OHe⁹⁺ at a bond length of 0.25: bounding the electron's mean position along the axis from both sides by a moment bootstrap

An electron moves around two fixed nuclei on the z axis: A, of charge 8, at z = −0.125, and B, of charge 2, at z = 0.125. Its distances are a from A and b from B. E is the ground-state energy. In atomic units, without the constant Coulomb energy between A and B,
  H = −∇²/2 + V, with V = −8/a − 2/b.
Take it as known from a trial state that E ≤ −39.8701. The trial state's other means are not bounds, however. The task is to bound the electron's mean position along the axis in the exact state, without a basis set.

The configurations are |a − b| ≤ 0.25 ≤ a + b. Let c = (a² + b² − 0.0625)/(2ab), the cosine of the angle between the directions to A and B. The lowest state is unique and has no nodes, so it is a function of a and b. With Δ = ∇²,
  |∇a|² = 1, |∇b|² = 1, ∇a·∇b = c, Δa = 2/a, Δb = 2/b.
The quantity to bound is the mean of O = 2a² − 2b². In the trial state, which comes from a large variational calculation, this mean is about −0.105 (computed).

Let ψ be the lowest state, ⟨X⟩ the mean of X with weight |ψ|², and g = ∇ ln ψ. For any function f, ⟨f(H − E)⟩ = 0, which after integrating by parts reads
  ⟨f|g|²/2 + f(V − E) − Δf/4⟩ = 0.
For any vector field Y, integrating by parts gives
  ⟨Y·g + div Y/2⟩ = 0,
where div(h∇v) = ∇h·∇v + hΔv. Here Y and ∇f must stay bounded near the charges, have no jumps, and grow at most like a power, so that no boundary term is left. The bootstrap keeps a few of these identities, forgets that they come from a wave function, and allows any probability distribution of the configuration and of g that satisfies them. The bound is the most extreme mean of any allowed distribution. An identity that this distribution already satisfies can't improve it alone. One that it violates may not either, if other distributions tie with it. To prove a bound, add the identities with multipliers, so that f and Y become sums. Completing the square in g gives
  ⟨f(V − E) − Δf/4 + div Y/2 − |Y|²/(2f)⟩ ≤ 0, provided that f ≥ 0.
As f ≥ 0, this stays true with E raised to −39.8701. Call the function in these brackets U. Then if O + U ≥ C everywhere, ⟨O⟩ ≥ C, and if O − U ≤ C everywhere, ⟨O⟩ ≤ C. “Proved” means that this was verified rigorously for all configurations by Bernstein subdivision. Proved bounds are rounded outwards. Limits are for ε → 0⁺, and a vanishing probability can still add to a mean that is large there. The distributions are rounded, so they meet even the kept identities only to within about 3% of their terms.

Each round scans a list of 27 simple identities for single additions, taking each f with its matching Y. It also looks for groups, by adding all the identities up to some degree and, if they gain, dropping the least useful in turn. It sets aside additions that gain too little, are numerically doubtful, or would bring more than 6 new identities or 14 in all. Of the rest it keeps the one with the largest estimate of ln(old gap/new gap)/(n + 1), even if another has a better bound. Here n is the number of identities added, and the gap is to the trial state's mean of O. Any other additions shown are picked afterwards, and only if their bounds are worse and don't nearly tie. The tests on the distributions also come afterwards, and play no part in the choice.

First the lower bound. Start with (1), (2) and (3):
  (1) f = 1: ⟨|g|²⟩/2 − 8⟨1/a⟩ − 2⟨1/b⟩ − E = 0.
  (2) Y = ∇a: ⟨∇a·g⟩ + ⟨1/a⟩ = 0.
  (3) Y = ∇b: ⟨∇b·g⟩ + ⟨1/b⟩ = 0.
No bound is found with these alone, so the search first adds (4), (5) and (6):
  (4) f = b: ⟨b|g|²⟩/2 − ⟨1/b⟩/2 − 2 − 8⟨b/a⟩ − E⟨b⟩ = 0.
  (5) Y = b∇a: ⟨b∇a·g⟩ + ⟨b/a⟩ + ⟨c⟩/2 = 0.
  (6) Y = b∇b: ⟨b∇b·g⟩ + 3/2 = 0.
With f = 0.0045 + 0.0624b and Y = (0.04 + 0.5b)∇a + (0.045 − 0.07b)∇b, ⟨O⟩ ≥ −0.165 is proved.
The allowed distribution with the smallest ⟨O⟩ is about this one (computed), which no wave function has:
  probability 0.864 at a = 0.104, b = 0.264 (on the side of A), with g = −8.2∇a − 1.3∇b
  probability 0.1 at a = 0.3, b = 0.55 (on the axis, on the side of A), with g = −8.11∇a − 0.17∇b
  probability 0.036 at a = 0.28, b = 0.03 (on the axis, on the side of B), with g = −8.63∇a − 6.73∇b
  probability 0.024ε at a = 1/ε, b = 1/ε + 0.25 (far away, on the axis, on the side of A), with g = −8.01∇a + 1.1∇b

Round 1. Some of the candidate identities, tested on this distribution with E = −39.8701:
  (7) f = ab²: ⟨ab²|g|²⟩/2 − 3⟨a⟩/2 − ⟨b²/a⟩/2 − 2⟨ab⟩ − 8⟨b²⟩ − ⟨bc⟩ − E⟨ab²⟩ = 0.
    Here the left side tends to +∞.
  (8) Y = ab²∇b: ⟨ab²∇b·g⟩ + 2⟨ab⟩ + ⟨b²c⟩/2 = 0.
    Here the left side tends to −∞.
  (9) f = a: ⟨a|g|²⟩/2 − ⟨1/a⟩/2 − 8 − 2⟨a/b⟩ − E⟨a⟩ = 0.
    Here the left side is 6.20 − 4.38 − 8.00 − 1.46 + 6.14 ≈ −1.50.
  (10) Y = a∇a: ⟨a∇a·g⟩ + 3/2 = 0.
    Here the left side is −1.34 + 1.50 ≈ 0.16.
  (11) Y = a∇b: ⟨a∇b·g⟩ + ⟨a/b⟩ + ⟨c⟩/2 = 0.
    Here the left side is −0.928 + 0.731 + 0.210 ≈ 0.013.
  (12) Y = ab²∇a: ⟨ab²∇a·g⟩ + 3⟨b²⟩/2 + ⟨abc⟩ = 0.
    Here the left side tends to −∞.
Adding identities to those kept so far would give (computed):
  (9), (10) and (11): ⟨O⟩ ≥ −0.155
  (7), (8) and (12): ⟨O⟩ ≥ −0.140
  (11): no gain (meaning under about 1% of what is left to gain)
  (10): ⟨O⟩ ≥ −0.162
Keep (7), (8) and (12). Leaving one of them out would give, for example (computed):
  (7) and (8) alone: no gain
  (7) and (12) alone: ⟨O⟩ ≥ −0.160
With f = 0.00266 + 0.049b + 0.023ab² and Y = (0.02 + 0.4b + 0.9ab²)∇a + (0.0304 − 0.03b − 0.7ab²)∇b, ⟨O⟩ ≥ −0.142 is proved.
The allowed distribution with the smallest ⟨O⟩ is about this one (computed), which no wave function has:
  probability 0.81 at a = 0.128, b = 0.259 (on the side of A), with g = −8.45∇a − 1.1∇b
  probability 0.18 at a = 0.3, b = 0.5 (on the side of A), with g = −9.95∇a + 1.3∇b
  probability 0.01 at a = 0.259, b = 0.009 (on the axis, on the side of B), with g = −7.62∇a − 9.71∇b
  probability 1.9ε at a = ε, b = 0.25 + ε (at A), with g = −8.05∇a − 1.5∇b

Round 2. Some of the candidate identities, tested on this distribution with E = −39.8701:
  (13) Y = ab∇a: ⟨ab∇a·g⟩ + 3⟨b⟩/2 + ⟨ac⟩/2 = 0.
    Here the left side is −0.473 + 0.450 + 0.043 ≈ 0.020.
  (14) f = ab: ⟨ab|g|²⟩/2 − ⟨a/b⟩/2 − ⟨b/a⟩/2 − 2⟨a⟩ − 8⟨b⟩ − ⟨c⟩/2 − E⟨ab⟩ = 0.
    Here the left side is 2.09 − 0.40 − 1.21 − 0.32 − 2.40 − 0.22 + 2.15 ≈ −0.31.
  (15) Y = ab∇b: ⟨ab∇b·g⟩ + 3⟨a⟩/2 + ⟨bc⟩/2 = 0.
    Here the left side is −0.315 + 0.240 + 0.075 ≈ 0.000.
  (16) f = a²: ⟨a²|g|²⟩/2 − 3/2 − 2⟨a²/b⟩ − 8⟨a⟩ − E⟨a²⟩ = 0.
    Here the left side is 1.24 − 1.50 − 0.32 − 1.28 + 1.20 ≈ −0.66.
  (17) Y = a²∇a: ⟨a²∇a·g⟩ + 2⟨a⟩ = 0.
    Here the left side is −0.270 + 0.321 ≈ 0.051.
  (18) Y = a²∇b: ⟨a²∇b·g⟩ + ⟨a²/b⟩ + ⟨ac⟩ = 0.
    Here the left side is −0.190 + 0.158 + 0.085 ≈ 0.053.
Adding identities to those kept so far would give (computed):
  (13): ⟨O⟩ ≥ −0.139
  (13), (14) and (15): ⟨O⟩ ≥ −0.118
  (16), (17) and (18): ⟨O⟩ ≥ −0.122
  (17): ⟨O⟩ ≥ −0.134
Keep (13), (14) and (15). Leaving one of them out would give, for example (computed):
  (14) and (15) alone: ⟨O⟩ ≥ −0.131
With f = 0.02318 + 0.07b − 0.296ab + 0.476ab² and Y = (0.196 + 0.43b − 2ab + 3.6ab²)∇a + (0.0451 − 0.07b + 0.05ab + 0.5ab²)∇b, ⟨O⟩ ≥ −0.1184 is proved.
One more round was tried, but did not end in a better proved bound.

Now the upper bound. Start with (1), (2) and (3).
No bound is found with these alone, so the search first adds (16), (17) and (18).
With f = 0.0382 + 0.042a² and Y = (0.31 − 0.6a²)∇a + (0.03 + 0.9a²)∇b, ⟨O⟩ ≤ −0.027 is proved.
The allowed distribution with the largest ⟨O⟩ is about this one (computed), which no wave function has:
  probability 0.715 at a = 0.188, b = 0.2 (on the side of A), with g = −7.28∇a − 1.6∇b
  probability 0.24 at a = 0.06, b = 0.31 (on the axis, on the side of A), with g = −8.03∇a − 0.87∇b
  probability 0.045 at a = 0.66, b = 0.44 (on the side of B), with g = −0.86∇a − 7.47∇b

Round 1. Some of the candidate identities, tested on this distribution with E = −39.8701:
  (5) as above.
    Here the left side is −1.90 + 2.03 + 0.20 ≈ 0.33.
  (4) as above.
    Here the left side is 7.9 − 2.2 − 2.0 − 16.2 + 9.5 ≈ −3.0.
  (6) as above.
    Here the left side is −1.23 + 1.50 ≈ 0.27.
  (10) as above.
    Here the left side is −1.39 + 1.50 ≈ 0.11.
Adding identities to those kept so far would give (computed):
  (5): ⟨O⟩ ≤ −0.074
  (4): ⟨O⟩ ≤ −0.077
  (6): ⟨O⟩ ≤ −0.037
  (10): ⟨O⟩ ≤ −0.039
Keep (4). With f = 0.023 − 0.021b + 0.068a² and Y = (0.142 − 0.01a²)∇a + (0.019 + 0.4a²)∇b, ⟨O⟩ ≤ −0.076 is proved.
The allowed distribution with the largest ⟨O⟩ is about this one (computed), which no wave function has:
  probability 0.548 at a = 0.19, b = 0.32 (on the side of A), with g = −7.56∇a − 1.8∇b
  probability 0.38 at a = 0.121, b = 0.213 (on the side of A), with g = −7.27∇a − 1.3∇b
  probability 0.051 at a = 0.63, b = 0.38 (on the axis, on the side of B), with g = −3.29∇a − 4.23∇b
  probability 0.021 at a = 0.2, b = 0.45 (on the axis, on the side of A), with g = −8.7∇a − 2.2∇b
  probability 1.9ε at a = ε, b = 0.25 + ε (at A), with g = −8∇a − 1.1∇b
  probability 0.85ε at a = 0.25 + ε, b = ε (at B), with g = −5.19∇a − 1.61∇b

Round 2. Some of the candidate identities, tested on this distribution with E = −39.8701:
  (9) as above.
    Here the left side is 6.42 − 4.06 − 8.00 − 1.70 + 7.43 ≈ 0.09.
  (10) as above.
    Here the left side is −1.52 + 1.50 ≈ −0.02.
  (11) as above.
    Here the left side is −1.01 + 0.85 + 0.20 ≈ 0.04.
  (5) as above.
    Here the left side is −2.36 + 2.14 + 0.20 ≈ −0.02.
  (6) as above.
    Here the left side is −1.47 + 1.50 ≈ 0.03.
  (19) f = b²: ⟨b²|g|²⟩/2 − 3/2 − 8⟨b²/a⟩ − 2⟨b⟩ − E⟨b²⟩ = 0.
    Here the left side is 3.09 − 1.50 − 4.72 − 0.57 + 3.39 ≈ −0.31.
  (20) Y = b²∇a: ⟨b²∇a·g⟩ + ⟨b²/a⟩ + ⟨bc⟩ = 0.
    Here the left side is −0.713 + 0.590 + 0.135 ≈ 0.012.
Adding identities to those kept so far would give (computed):
  (9), (10) and (11): ⟨O⟩ ≤ −0.0780
  (11): ⟨O⟩ ≤ −0.0774
  (5), (6), (19) and (20): ⟨O⟩ ≤ −0.0858
Keep (5), (6), (19) and (20). Leaving one of them out would give, for example (computed):
  (5), (6) and (20) alone: ⟨O⟩ ≤ −0.0775
  (5), (6) and (19) alone: ⟨O⟩ ≤ −0.0787
With f = 0.01995 + 0.016b + 0.0785a² − 0.073b² and Y = (0.1289 + 0.23b + 0.12a² − 0.5b²)∇a + (0.0346 − 0.053b + 0.37a²)∇b, ⟨O⟩ ≤ −0.085 is proved.
The allowed distribution with the largest ⟨O⟩ is about this one (computed), which no wave function has:
  probability 0.754 at a = 0.134, b = 0.241 (on the side of A), with g = −7.51∇a − 1.4∇b
  probability 0.18 at a = 0.187, b = 0.437 (on the axis, on the side of A), with g = −8.77∇a − 1.5∇b
  probability 0.058 at a = 0.63, b = 0.38 (on the axis, on the side of B), with g = −4.11∇a − 3.46∇b
  probability 0.008 at a = 0.26, b = 0.01 (on the axis, on the side of B), with g = −5.48∇a − 2.33∇b
  probability 1.5ε at a = ε, b = 0.25 + ε (at A), with g = −8∇a − 1.1∇b

Round 3. Some of the candidate identities, tested on this distribution with E = −39.8701:
  (9) as above.
    Here the left side is 6.06 − 4.11 − 8.00 − 1.60 + 6.91 ≈ −0.74.
  (10) as above.
    Here the left side is −1.43 + 1.50 ≈ 0.07.
  (11) as above.
    Here the left side is −0.939 + 0.800 + 0.202 ≈ 0.063.
  (21) f = a³: ⟨a³|g|²⟩/2 − 3⟨a⟩ − 2⟨a³/b⟩ − 8⟨a²⟩ − E⟨a³⟩ = 0.
    Here the left side is 0.539 − 0.520 − 0.125 − 0.347 + 0.703 ≈ 0.250.
  (22) Y = a³∇b: ⟨a³∇b·g⟩ + ⟨a³/b⟩ + 3⟨a²c⟩/2 = 0.
    Here the left side is −0.128 + 0.062 + 0.049 ≈ −0.017.
  (13) as above.
    Here the left side is −0.446 + 0.424 + 0.047 ≈ 0.025.
  (23) Y = a³∇a: ⟨a³∇a·g⟩ + 5⟨a²⟩/2 = 0.
    Here the left side is −0.137 + 0.108 ≈ −0.029.
  (24) Y = b²∇b: ⟨b²∇b·g⟩ + 2⟨b⟩ = 0.
    Here the left side is −0.547 + 0.565 ≈ 0.018.
Adding identities to those kept so far would give (computed):
  (9), (10) and (11): ⟨O⟩ ≤ −0.0907
  (13): ⟨O⟩ ≤ −0.0882
  (21), (22) and (23): ⟨O⟩ ≤ −0.0963
  (11): ⟨O⟩ ≤ −0.0897
  (24): ⟨O⟩ ≤ −0.0865
Keep (21), (22) and (23). Leaving one of them out would give, for example (computed):
  (21) and (22) alone: ⟨O⟩ ≤ −0.0960
  (21) and (23) alone: ⟨O⟩ ≤ −0.0938
With f = 0.024365 + 0.043b + 0.1046a² − 0.155b² + 0.07a³ and Y = (0.1474 + 0.55b + 0.75a² − 1.3b² − 0.3a³)∇a + (0.0588 − 0.164b + 0.3a² + 0.6a³)∇b, ⟨O⟩ ≤ −0.096 is proved.

Together, −0.1184 ≤ ⟨O⟩ ≤ −0.096.